Intermediate Hamiltonians for a spiked oscillator

In the continuum in three dimensions, H = −∇² + V(r) (ħ = 1, mass ½), with V(r) = r² + 100/√r. Bound the lowest level E with ℓ = 2 and with ℓ = 3, by splitting off a solvable harmonic Hamiltonian H₀ and projecting the rest on N functions. Errors, in brackets, are relative to the kinetic energy.

Bounds are rounded outwards (lower ones down, upper ones up). Errors come from the printed numbers.

Write H = H₀ + W with W > 0. By Cauchy–Schwarz, W ≥ Σ|i⟩(B⁻¹)ᵢⱼ⟨j| for any N functions, where Bᵢⱼ = ⟨i|1/W|j⟩. Bazley takes H₀'s lowest eigenstates, so the levels are bounded below by those of an N×N matrix, but capped at the first level of H₀ that is left out. Ritz's upper bound uses ⟨i|W|j⟩ in place of B⁻¹. Integrals and eigenvalues are enclosed in interval arithmetic, and errors are measured from the middle of a validated node count's interval. The tables give that matrix's lowest eigenvalue, the cap, and the resulting bounds.

For ℓ = 2, 67.72361 < E < 67.72362, with a kinetic energy near 1.27, and the next level is between 70.947 and 70.948, with a kinetic energy near 2.93. The base potential r² leaves W = 100/√r. H₀'s levels begin 7, 11 and 15, and its first two reduced radial functions are r³e^(−r²/2) and (1 − 2r²/7)r³e^(−r²/2). In the first, ⟨1/W⟩ ≈ 0.01330882, whose inverse 75.1381 replaces ⟨W⟩ ≈ 76.7074. For N = 2, with normalized functions, B ≈ [[0.01330882, −0.001778466], [−0.001778466, 0.01449711]] and B⁻¹ ≈ [[76.3904, 9.37137], [9.37137, 70.1289]].
N | matrix's lowest | cap | lower | Ritz | lower, next level
1 | 82.14 | 11 | 11.0 (4470%) | 83.8 (1270%) | 11.0 (2050%)
2 | 72.820 | 15 | 15.0 (4150%) | 73.41 (448%) | 15.0 (1910%)
3 | 69.437 | 19 | 19.0 (3840%) | 69.68 (154%) | 19.0 (1770%)
4 | 68.169 | 23 | 23.0 (3520%) | 68.26 (42%) | 23.0 (1640%)
6 | 67.72882 | 31 | 31.0 (2890%) | 67.7311 (0.59%) | 31.0 (1360%)
The cap sets the lower bound on E at N = 1, 2, 3, 4 and 6.

Lowering the base to r² − 6 makes W more nearly constant, but lowers the caps. In its lowest state, ⟨1/W⟩ ≈ 0.01230836, whose inverse 81.2456 replaces ⟨W⟩ ≈ 82.7074. For N = 2, with normalized functions, B ≈ [[0.01230836, −0.001521286], [−0.001521286, 0.01329433]] and B⁻¹ ≈ [[82.4112, 9.43041], [9.43041, 76.2992]].
N | matrix's lowest | cap | lower | Ritz | lower, next level
1 | 82.25 | 5 | 5.0 (4940%) | 83.8 (1270%) | 5.0 (2250%)
2 | 72.866 | 9 | 9.0 (4620%) | 73.41 (448%) | 9.0 (2110%)
3 | 69.458 | 13 | 13.0 (4310%) | 69.68 (154%) | 13.0 (1980%)
4 | 68.176 | 17 | 17.0 (3990%) | 68.26 (42%) | 17.0 (1840%)
6 | 67.72903 | 25 | 25.0 (3360%) | 67.7311 (0.59%) | 25.0 (1570%)
The cap sets the lower bound on E at N = 1, 2, 3, 4 and 6.
The lowered base gives no better lower bound on E at any N up to 6.

For ℓ = 3, 68.17723 < E < 68.17724, with a kinetic energy near 1.71, and the next level is between 71.429 and 71.430, with a kinetic energy near 3.41. With the base r², H₀'s levels begin 9, 13 and 17, and its first two reduced radial functions are r⁴e^(−r²/2) and (1 − 2r²/9)r⁴e^(−r²/2). In the first, ⟨1/W⟩ ≈ 0.01425945, whose inverse 70.1289 replaces ⟨W⟩ ≈ 71.2283. For N = 2, with normalized functions, B ≈ [[0.01425945, −0.001680492], [−0.001680492, 0.01524969]] and B⁻¹ ≈ [[71.0517, 7.82978], [7.82978, 66.4379]].
N | matrix's lowest | cap | lower | Ritz | lower, next level
1 | 79.13 | 13 | 13.0 (3230%) | 80.3 (709%) | 13.0 (1710%)
2 | 71.909 | 17 | 17.0 (2990%) | 72.34 (243%) | 17.0 (1600%)
3 | 69.331 | 21 | 21.0 (2760%) | 69.51 (78%) | 21.0 (1480%)
4 | 68.434 | 25 | 25.0 (2520%) | 68.49 (18%) | 25.0 (1360%)
6 | 68.17893 | 33 | 33.0 (2060%) | 68.1798 (0.15%) | 33.0 (1130%)
The cap sets the lower bound on E at N = 1, 2, 3, 4 and 6.

Lowering the base to r² − 6 makes W more nearly constant, but lowers the caps. In its lowest state, ⟨1/W⟩ ≈ 0.01312152, whose inverse 76.2107 replaces ⟨W⟩ ≈ 77.2283. For N = 2, with normalized functions, B ≈ [[0.01312152, −0.001423109], [−0.001423109, 0.01393338]] and B⁻¹ ≈ [[77.0644, 7.87110], [7.87110, 72.5740]].
N | matrix's lowest | cap | lower | Ritz | lower, next level
1 | 79.21 | 7 | 7.0 (3580%) | 80.3 (709%) | 7.0 (1890%)
2 | 71.944 | 11 | 11.0 (3340%) | 72.34 (243%) | 11.0 (1770%)
3 | 69.346 | 15 | 15.0 (3110%) | 69.51 (78%) | 15.0 (1650%)
4 | 68.439 | 19 | 19.0 (2880%) | 68.49 (18%) | 19.0 (1540%)
6 | 68.17900 | 27 | 27.0 (2410%) | 68.1798 (0.15%) | 27.0 (1300%)
The cap sets the lower bound on E at N = 1, 2, 3, 4 and 6.
The lowered base gives no better lower bound on E at any N up to 6.